Two-sided bounds on the ionization energies of cis-diazene

cis-Diazene, HNNH, is a chain H–N–N–H with dihedral angle τ (0° is cis), with its middle bond along z, lying in the yz plane when planar. It has N–H = 1.05 Å, N–N = 1.23 Å, ∠HNN = 113° and τ = 0°. Ĥ is the Coulomb Hamiltonian of 10 electrons (6 more are frozen) in 9 orbitals: 2b₂² 3a₁² 4a₁² 1b₁² 3b₂² of Hartree–Fock (RHF) in cc-pVDZ, and the 4 virtual combinations closest to the STO-3G space. Its rounded integrals define a finite-basis problem, not the continuum one. Energies are in eV, with totals counted from E(RHF) = −109.997 Eh. The Fock levels are 2b₂ −24.92 (73% on N), 3a₁ −20.37 (70% on N), 4a₁ −15.52 (100% on N), 1b₁ −14.06 (100% on N), 3b₂ −10.86 (80% on N), 1a₂ 5.81 (100% on N), 5a₁ 12.44 (61% on H), 4b₂ 17.32 (52% on H) and 5b₂ 22.88 (99% on N). Percentages are uncertified weights of orbitals on sets of like atoms and, below, of vectors in excitations i → a of the RHF determinant (only the largest are listed).

ψ is the lowest of 1402 ¹A₁ states (in C₂v). Bound the vertical ionization energies I₁ ≤ I₂ ≤ …, counted within each symmetry, to ²B₂, ²B₁ and ²A₁ states of HNNH⁺ in the same orbitals, with trial spaces of up to n + 1 holes and n particles (1h, 2h1p, …) and sharp floors under higher levels. Bounds are rounded outwards. Widths are taken from the printed bounds; other table entries, intermediate steps and diagnostics use unrounded values.

As exceptions, the intervals for I + ε and comparisons between bounds come from the printed numbers. In the tables, the Ritz value θ₁ is an upper bound, and so is rounded up.

A converged Temple bound fixes ψ's energy at −3.1084. Counted from there, Ritz values θ_j are upper bounds on I_j. Let W be the Gram matrix of their residuals, with W₁₁ = σ₁². Let β_m be level m + 1, rounded down after an untimed diagonalization and proved by a Cholesky factorization, so that I_(m+1) ≥ β_m. If θ_m < β_m, the eigenvalues of the m×m matrix θ_j δ_jk − W_jk/√((β_m − θ_j)(β_m − θ_k)) are lower bounds on I₁ to I_m (Lehmann; Temple for m = 1).

²B₂ has 2264 states, beginning with 89% 3b₂ hole, 82% 4a₁ 1b₁ → 1a₂, 52% 2b₂ hole and 35% 4a₁ 1b₁ → 1a₂, and β₁ = 20.99, β₂ = 23.15 and β₃ = 25.23. The bare 3b₂ hole has θ = 10.865 + 3.108, and 33% of its variance is from 2h1p terms; its largest part is 12% 1b₁² 3b₂ → 1a₂². At 4h3p, θ₁ = 9.858, θ₂ = 21.090, W₁₁ = 6.520, W₂₂ = 7.258 and |W₁₂| = 0.8136. Temple gives I₁ ≥ 9.858 − 6.520/(20.99 − 9.858) ≈ 9.27. For m = 2 the diagonal is 9.858 − 6.520/13.292 = 9.37 and 21.090 − 7.258/2.060 = 17.57, and the coupling 0.8136/√(13.292×2.060) = 0.155, so I₁ ≥ 9.36 and I₂ ≥ 17.56.
space | size | ms | θ₁ | σ₁ | I₁ ≥ (m = 1) | I₁ ≥ (m = 2) | I₁ ≥ (m = 3) | I₂ without β₁ | I₃ without β₂
1h | 2 | 6 | 13.98 | 13.7 | −12.79 | – | – | ≤ 28.03 | –
2h1p | 32 | 9 | 12.01 | 10.1 | 0.55 | – | – | ≤ 23.71 | ≤ 25.61
3h2p | 216 | 10 | 10.06 | 4.53 | 8.18 | −13.84 | 1.28 | [8.54, 21.92] | [10.74, 23.79]
4h3p | 750 | 44 | 9.86 | 2.55 | 9.27 | 9.36 | 9.41 | [18.93, 21.10] | [19.36, 23.29]
5h4p | 1514 | 290 | 9.787 | 0.753 | 9.735 | 9.743 | 9.749 | [20.78, 21.01] | [22.68, 23.17]
6h5p | 2048 | 670 | 9.7817 | 0.290 | 9.7741 | 9.7753 | 9.7762 | [20.977, 20.995] | [23.105, 23.160]
At 6h5p, m = 3 is 1.4 times as tight as Temple. At 3h2p, m = 2 is 13 times looser than Temple.

²B₁ has 2156 states, beginning with 91% 1b₁ hole, 91% 4a₁ 3b₂ → 1a₂, 75% 4a₁ 3b₂ → 1a₂ and 43% 3a₁ 3b₂ → 1a₂, and β₁ = 17.41, β₂ = 19.98 and β₃ = 22.80. The bare 1b₁ hole has θ = 14.056 + 3.108, and 22% of its variance is from 2h1p terms; its largest part is 8.4% 3a₁ 1b₁ → 5a₁. At 3h2p, Temple gives I₁ ≥ 14.442 − 3.181²/(17.41 − 14.442) ≈ 11.03.
space | size | ms | θ₁ | σ₁ | I₁ ≥ (m = 1) | I₁ ≥ (m = 2) | I₁ ≥ (m = 3)
1h | 1 | 3 | 17.17 | 11.0 | −480 | – | –
2h1p | 21 | 8 | 16.17 | 9.29 | −53.32 | −403 | –
3h2p | 189 | 9 | 14.45 | 3.18 | 11.03 | −22.90 | −2.05
4h3p | 705 | 32 | 14.36 | 2.09 | 12.92 | 13.55 | 13.67
5h4p | 1451 | 240 | 14.303 | 0.438 | 14.240 | 14.268 | 14.279
6h5p | 1967 | 650 | 14.3015 | 0.213 | 14.2868 | 14.2934 | 14.2960
At 6h5p, m = 3 is 2.7 times as tight as Temple. At 3h2p, m = 2 is 11 times looser than Temple.

²A₁ has 2244 states, beginning with 80% 4a₁ hole, 90% 1b₁ 3b₂ → 1a₂, 75% 3a₁ hole and 52% 3b₂² → 5a₁, and β₁ = 17.44, β₂ = 19.37 and β₃ = 22.05. The bare 4a₁ hole has θ = 15.516 + 3.108, and 37% of its variance is from 2h1p terms; its largest part is 11% 4a₁ 1b₁² → 1a₂². At 3h2p, Temple gives I₁ ≥ 13.935 − 5.271²/(17.44 − 13.935) ≈ 6.00.
space | size | ms | θ₁ | σ₁ | I₁ ≥ (m = 1) | I₁ ≥ (m = 2) | I₁ ≥ (m = 3) | I₃ without β₂
1h | 2 | 9 | 18.63 | 13.9 | – | – | – | –
2h1p | 31 | 9 | 15.66 | 9.64 | −36.43 | – | −133 | [1.15, 21.50]
3h2p | 213 | 9 | 13.94 | 5.27 | 6.00 | −21.54 | 5.75 | [12.01, 19.77]
4h3p | 742 | 38 | 13.57 | 2.42 | 12.05 | 12.55 | 12.87 | [17.36, 19.45]
5h4p | 1502 | 270 | 13.51 | 1.03 | 13.23 | 13.32 | 13.37 | [19.14, 19.39]
6h5p | 2031 | 670 | 13.4939 | 0.269 | 13.4755 | 13.4815 | 13.4853 | [19.355, 19.378]
At 4h3p, m = 3 is 2.2 times as tight as Temple. At 3h2p, m = 2 is 4.5 times looser than Temple.

The best bounds, including those from β, compare with Koopmans' theorem (ε is the Fock level, as rounded) as follows, for the distinct tabulated levels enclosed to within 2 eV:
state | largest part | I | width/I | Koopmans' −ε | I + ε
1 ²B₂ | 89% 3b₂ hole | [9.7762, 9.7817] | 0.056% | 10.86 | [−1.0838, −1.0783]
1 ²A₁ | 80% 4a₁ hole | [13.4853, 13.4939] | 0.064% | 15.52 | [−2.0347, −2.0261]
1 ²B₁ | 91% 1b₁ hole | [14.2960, 14.3015] | 0.038% | 14.06 | [0.2360, 0.2415]
3 ²A₁ | 75% 3a₁ hole | [19.37, 19.378] | 0.041% | 20.37 | [−1.000, −0.992]
2 ²B₂ | 82% 4a₁ 1b₁ → 1a₂ | [20.99, 20.995] | 0.024% | – | –
3 ²B₂ | 52% 2b₂ hole | [23.15, 23.160] | 0.043% | 24.92 | [−1.770, −1.760]

So 1 ²A₁ lies at least 0.8021 eV below 1 ²B₁, against Koopmans' order.